Order of two Bloch levels at k = (1/2, 1/2, 0) in a body-centred tetragonal lattice with space group I4

A particle in the infinite continuum has H = −∇² + V, with

V = 2 C₁ − C₂
C₁ = cos x cos y sin 2z
C₂ = cos(2x + y) cos z + cos(x − 2y) cos z

The coordinates are the phases bᵢ·r of the conventional cell's reciprocal basis, so ∇² = ∂x² + ∂y² + 0.75∂z², with energies in units of ħ²b₁²/2m. Reciprocal vectors G = (h, j, l) have integer entries with h + j + l even, and |G|² = h² + j² + 0.75l².

At Bloch vector k = (1/2, 1/2, 0), sector A is even under (x, y, z) → (−x, −y, z). Sector B is odd under (−x, −y, z). Bound their lowest levels, E_A and E_B, and Δ = E_B − E_A.

Bounds are rounded outwards (lower ones down, upper ones up), and each term in a sum's upper bound is rounded up. Percentages, and bounds on Δ for this V, come from the printed numbers.

Term by term V ≥ −(2×1 + 1×2) = −4, and subdividing the cell proves V ≥ v = −3.53.

Sector A has symmetrized waves of kinetic energy 0.5, 1.25, 1.25, …, of which nine are needed.

function | kinetic energy t | mean square
f₁ = cos(x/2 + y/2) | 0.5 | 1/2
f₂ = cos(3x/2 + y/2) cos z | 3.25 | 1/4
f₃ = cos(x/2 + y/2) sin 2z | 3.5 | 1/4
f₄ = cos(3x/2 − 3y/2) cos z | 5.25 | 1/4
f₅ = cos(3x/2 − y/2) sin 2z | 5.5 | 1/4
f₆ = cos(x/2 − 3y/2) sin 2z | 5.5 | 1/4
f₇ = cos(x/2 − 5y/2) cos z | 7.25 | 1/4
f₈ = cos(3x/2 + 3y/2) sin 2z | 7.5 | 1/4
f₉ = cos(5x/2 + 3y/2) cos z | 9.25 | 1/4

C₁f₁ = (1/4) f₃ + (1/4) f₅ + (1/4) f₆ + (1/4) f₈
C₂f₁ = (1/2) f₂ + (1/2) f₄ + (1/2) f₇ + (1/2) f₉
Vf₁ = −0.5 f₂ + 0.5 f₃ − 0.5 f₄ + 0.5 f₅ + 0.5 f₆ − 0.5 f₇ + 0.5 f₈ − 0.5 f₉

So f₁ has energy θ = 0.5, and squared couplings (after normalization) w₂ = 0.5²/2 = 0.125, w₃ = 0.5²/2 = 0.125, w₄ = 0.5²/2 = 0.125, w₅ = 0.5²/2 = 0.125, w₆ = 0.5²/2 = 0.125, w₇ = 0.5²/2 = 0.125, w₈ = 0.5²/2 = 0.125 and w₉ = 0.5²/2 = 0.125. W = V − v is nonnegative with mean 3.53 in f₁, so Cauchy–Schwarz gives W ≥ |Wf₁⟩⟨Wf₁|/⟨f₁, Wf₁⟩ (Aronszajn). This rank-one term lifts the lowest level of −∇² + v from −3.03 to at least E, for any E between that and the next level, −2.28, at which Σ w/(t + v − E) ≤ 3.53²/(E + 3.03) − 3.53. At E = −2.29 the left side is 0.125/2.01 + 0.125/2.26 + 0.125/4.01 + 0.25/4.26 + 0.125/6.01 + 0.125/6.26 + 0.125/8.01 ≤ 0.063 + 0.056 + 0.032 + 0.059 + 0.021 + 0.020 + 0.016 = 0.267 and the right is at least 13.309, so E_A ≥ −2.29. V averages 0 in f₂, so f₁ + u f₂ has energy (0.5 − 0.5 u + 1.625 u²)/(1 + 0.5 u²), and u = 0.18 gives E_A ≤ 0.46.

Sector B starts at t = 0.5, 1.25, 1.25, …, of which nine are needed.

function | t | mean square
g₁ = sin(x/2 + y/2) | 0.5 | 1/2
g₂ = sin(3x/2 + y/2) cos z | 3.25 | 1/4
g₃ = sin(x/2 + y/2) sin 2z | 3.5 | 1/4
g₄ = sin(3x/2 − 3y/2) cos z | 5.25 | 1/4
g₅ = sin(3x/2 − y/2) sin 2z | 5.5 | 1/4
g₆ = sin(x/2 − 3y/2) sin 2z | 5.5 | 1/4
g₇ = sin(x/2 − 5y/2) cos z | 7.25 | 1/4
g₈ = sin(3x/2 + 3y/2) sin 2z | 7.5 | 1/4
g₉ = sin(5x/2 + 3y/2) cos z | 9.25 | 1/4

C₁g₁ = −(1/4) g₃ + (1/4) g₅ − (1/4) g₆ + (1/4) g₈
C₂g₁ = −(1/2) g₂ + (1/2) g₄ − (1/2) g₇ + (1/2) g₉
Vg₁ = 0.5 g₂ − 0.5 g₃ − 0.5 g₄ + 0.5 g₅ − 0.5 g₆ + 0.5 g₇ + 0.5 g₈ − 0.5 g₉

Here θ = 0.5, and w₂ = 0.5²/2 = 0.125, w₃ = 0.5²/2 = 0.125, w₄ = 0.5²/2 = 0.125, w₅ = 0.5²/2 = 0.125, w₆ = 0.5²/2 = 0.125, w₇ = 0.5²/2 = 0.125, w₈ = 0.5²/2 = 0.125 and w₉ = 0.5²/2 = 0.125. Now W has mean 3.53, and E = −2.29 lies between −3.03 and −2.28. The sum is 0.125/2.01 + 0.125/2.26 + 0.125/4.01 + 0.25/4.26 + 0.125/6.01 + 0.125/6.26 + 0.125/8.01 ≤ 0.063 + 0.056 + 0.032 + 0.059 + 0.021 + 0.020 + 0.016 = 0.267, against 3.53²/0.74 − 3.53 ≥ 13.309, so E_B ≥ −2.29. V averages 0 in g₂, so g₁ + u g₂ has energy (0.5 + 0.5 u + 1.625 u²)/(1 + 0.5 u²), and u = −0.18 gives E_B ≤ 0.46.

So far −2.75 ≤ Δ ≤ 2.75, which leaves the order open. Now let P project on a sector's n functions of least kinetic energy, listed above or not. Ritz's upper bound ignores the rest. Schur's lower bound keeps the couplings to them, but lowers V to −3.53 among them. Aronszajn's lowers W = V + 3.53 ≥ 0 to WP(PWP)⁻¹PW, and also bounds the second level, which Temple's inequality needs.

sector | n | Ritz (upper) | Schur | Aronszajn | Temple | (upper − best lower)/splitting | time
A | 1 | 0.50 | −2.29 | −2.29 | no bound | 1.2×10⁴% | 4 ms
A | 3 | 0.50 | −1.10 | −1.06 | no bound | 6458% | 5 ms
A | 9 | 0.46 | −0.39 | −0.26 | no bound | 2981% | 6 ms
A | 20 | 0.33 | 0.21 | 0.21 | −0.93 | 497% | 7 ms
A | 44 | 0.2655 | 0.2590 | 0.2593 | 0.1323 | 26% | 14 ms
A | 107 | 0.26081 | 0.26049 | 0.26049 | 0.24915 | 1.3% | 36 ms
A | 240 | 0.2605375 | 0.2605356 | 0.2605356 | 0.2604184 | 0.0079% | 0.2 s
B | 1 | 0.50 | −2.29 | −2.29 | no bound | 1.2×10⁴% | 4 ms
B | 3 | 0.50 | −1.10 | −1.06 | no bound | 6458% | 4 ms
B | 9 | 0.46 | −0.38 | −0.26 | no bound | 2981% | 5 ms
B | 20 | 0.338 | 0.241 | 0.245 | −0.744 | 385% | 6 ms
B | 44 | 0.2875 | 0.2837 | 0.2838 | 0.2034 | 15% | 12 ms
B | 107 | 0.28486 | 0.28466 | 0.28466 | 0.27735 | 0.83% | 37 ms
B | 240 | 0.2846940 | 0.2846928 | 0.2846928 | 0.2846218 | 0.0050% | 0.2 s

Hence 0.0241553 ≤ Δ ≤ 0.0241584, and A is lower. The table's percentages take the splitting as 0.02415685. Among all the levels at this k (uncertified), E_A is band 1 and E_B is band 2.

First-order perturbation theory gives Δ = 0, missing the splitting. Second order gives 0.5 − 0.125/2.75 − 0.125/3 − 0.125/4.75 − 0.25/5 − 0.125/6.75 − 0.125/7 − 0.125/8.75 ≈ 0.2859 for A, which is provably too high, by about 105% of |Δ|. For B it gives 0.5 − 0.125/2.75 − 0.125/3 − 0.125/4.75 − 0.25/5 − 0.125/6.75 − 0.125/7 − 0.125/8.75 ≈ 0.2859, which is provably too high, by about 5.0% of |Δ|.

With λV in place of V, second order predicts Δ ≈ 0 at every λ.

λ | certified Δ
−1 | [0.0241, 0.0242]
0.25 | [0.000067, 0.000068]
0.5 | [0.00116, 0.00117]
1 | [0.0241, 0.0242]
2 | [0.430, 0.431]
4 | [2.01, 2.03]